Intermediate Hamiltonians for a spiked oscillator

In the continuum in three dimensions, H = −∇² + V(r) (ħ = 1, mass ½), with V(r) = r² + 0.1/√r. Bound the lowest level E with ℓ = 0 and with ℓ = 1, by splitting off a solvable harmonic Hamiltonian H₀ and projecting the rest on N functions. Errors, in brackets, are relative to the kinetic energy.

Bounds are rounded outwards (lower ones down, upper ones up). Errors come from the printed numbers.

Write H = H₀ + W with W > 0. By Cauchy–Schwarz, W ≥ Σ|i⟩(B⁻¹)ᵢⱼ⟨j| for any N functions, where Bᵢⱼ = ⟨i|1/W|j⟩. Bazley takes H₀'s lowest eigenstates, so the levels are bounded below by those of an N×N matrix, but capped at the first level of H₀ that is left out. Ritz's upper bound uses ⟨i|W|j⟩ in place of B⁻¹. Integrals and eigenvalues are enclosed in interval arithmetic, and errors are measured from the middle of a validated node count's interval. The tables give that matrix's lowest eigenvalue, the cap, and the resulting bounds.

For ℓ = 0, 3.10213894 < E < 3.10213895, with a kinetic energy near 1.49, and the next level is between 7.089450 and 7.089451, with a kinetic energy near 3.49. The base potential r² leaves W = 0.1/√r. H₀'s levels begin 3, 7 and 11, and its first two reduced radial functions are r e^(−r²/2) and (1 − 2r²/3)r e^(−r²/2). In the first, ⟨1/W⟩ ≈ 10.37051, whose inverse 0.0964273 replaces ⟨W⟩ ≈ 0.102277. For N = 2, with normalized functions, B ≈ [[10.37051, −2.116872], [−2.116872, 12.53103]] and B⁻¹ ≈ [[0.0998711, 0.0168713], [0.0168713, 0.0826520]].
N | matrix's lowest | cap | lower | Ritz | lower, next level
1 | 3.09643 | 7 | 3.0964 (0.39%) | 3.10228 (0.0095%) | 7.000 (2.6%)
2 | 3.0997996 | 11 | 3.0997 (0.16%) | 3.102168 (0.0020%) | 7.0827 (0.19%)
3 | 3.10075 | 15 | 3.1007 (0.097%) | 3.102151 (0.00081%) | 7.0864 (0.087%)
4 | 3.1011798 | 19 | 3.10117 (0.065%) | 3.1021452 (0.00042%) | 7.0875 (0.056%)
6 | 3.101567 | 27 | 3.10156 (0.039%) | 3.1021416 (0.00018%) | 7.0884 (0.030%)

Lowering the base to r² − 6 makes W more nearly constant, but lowers the caps. In its lowest state, ⟨1/W⟩ ≈ 0.1638768487, whose inverse 6.10214321 replaces ⟨W⟩ ≈ 6.10228. For N = 2, with normalized functions, B ≈ [[0.163876849, −0.000559226288], [−0.000559226288, 0.164223402]] and B⁻¹ ≈ [[6.1022141, 0.020779734], [0.020779734, 6.0893369]].
N | matrix's lowest | cap | lower | Ritz | lower, next level
1 | 3.10214321 | 1 | 1.00 (141%) | 3.10228 (0.0095%) | 1.00 (174%)
2 | 3.1021058 | 5 | 3.102105 (0.0023%) | 3.102168 (0.0020%) | 5.00 (60%)
3 | 3.10211098 | 9 | 3.102110 (0.0019%) | 3.102151 (0.00081%) | 7.089405 (0.0013%)
4 | 3.1021161 | 13 | 3.102116 (0.0015%) | 3.1021452 (0.00042%) | 7.089411 (0.0011%)
6 | 3.1021226 | 21 | 3.102122 (0.0011%) | 3.1021416 (0.00018%) | 7.089423 (0.00079%)
The cap sets the lower bound on E at N = 1.
The lowered base gives the better lower bound on E at N = 2, 3, 4 and 6.

For ℓ = 1, 5.08517784 < E < 5.08517785, with a kinetic energy near 2.49, and the next level is between 9.078811 and 9.078812, with a kinetic energy near 4.49. With the base r², H₀'s levels begin 5, 9 and 13, and its first two reduced radial functions are r²e^(−r²/2) and (1 − 2r²/5)r²e^(−r²/2). In the first, ⟨1/W⟩ ≈ 12.09893, whose inverse 0.0826519 replaces ⟨W⟩ ≈ 0.0852305. For N = 2, with normalized functions, B ≈ [[12.09893, −1.913009], [−1.913009, 13.61129]] and B⁻¹ ≈ [[0.0845304, 0.0118804], [0.0118804, 0.0751382]].
N | matrix's lowest | cap | lower | Ritz | lower, next level
1 | 5.08265 | 9 | 5.0826 (0.10%) | 5.085231 (0.0021%) | 9.000 (1.8%)
2 | 5.084495 | 13 | 5.08449 (0.028%) | 5.0851850 (0.00029%) | 9.0751 (0.083%)
3 | 5.084877 | 17 | 5.08487 (0.012%) | 5.0851801 (0.000091%) | 9.0776 (0.027%)
4 | 5.085012 | 21 | 5.08501 (0.0067%) | 5.08517877 (0.000037%) | 9.07824 (0.013%)
6 | 5.0851079 | 29 | 5.085107 (0.0028%) | 5.08517813 (0.000011%) | 9.07859 (0.0049%)

Lowering the base to r² − 6 makes W more nearly constant, but lowers the caps. In its lowest state, ⟨1/W⟩ ≈ 0.164333455, whose inverse 6.0851882 replaces ⟨W⟩ ≈ 6.0852305. For N = 2, with normalized functions, B ≈ [[0.164333455, −0.000363571316], [−0.000363571316, 0.164507576]] and B⁻¹ ≈ [[6.08521795, 0.0134486858], [0.0134486858, 6.07877712]].
N | matrix's lowest | cap | lower | Ritz | lower, next level
1 | 5.0851882 | 3 | 3.00 (84%) | 5.085231 (0.0021%) | 3.00 (135%)
2 | 5.08517266 | 7 | 5.0851726 (0.00021%) | 5.0851850 (0.00029%) | 7.00 (46%)
3 | 5.08517422 | 11 | 5.0851742 (0.00015%) | 5.0851801 (0.000091%) | 9.0788018 (0.00022%)
4 | 5.08517542 | 15 | 5.0851754 (0.000098%) | 5.08517877 (0.000037%) | 9.0788043 (0.00016%)
The cap sets the lower bound on E at N = 1.
The lowered base gives the better lower bound on E at N = 2, 3 and 4.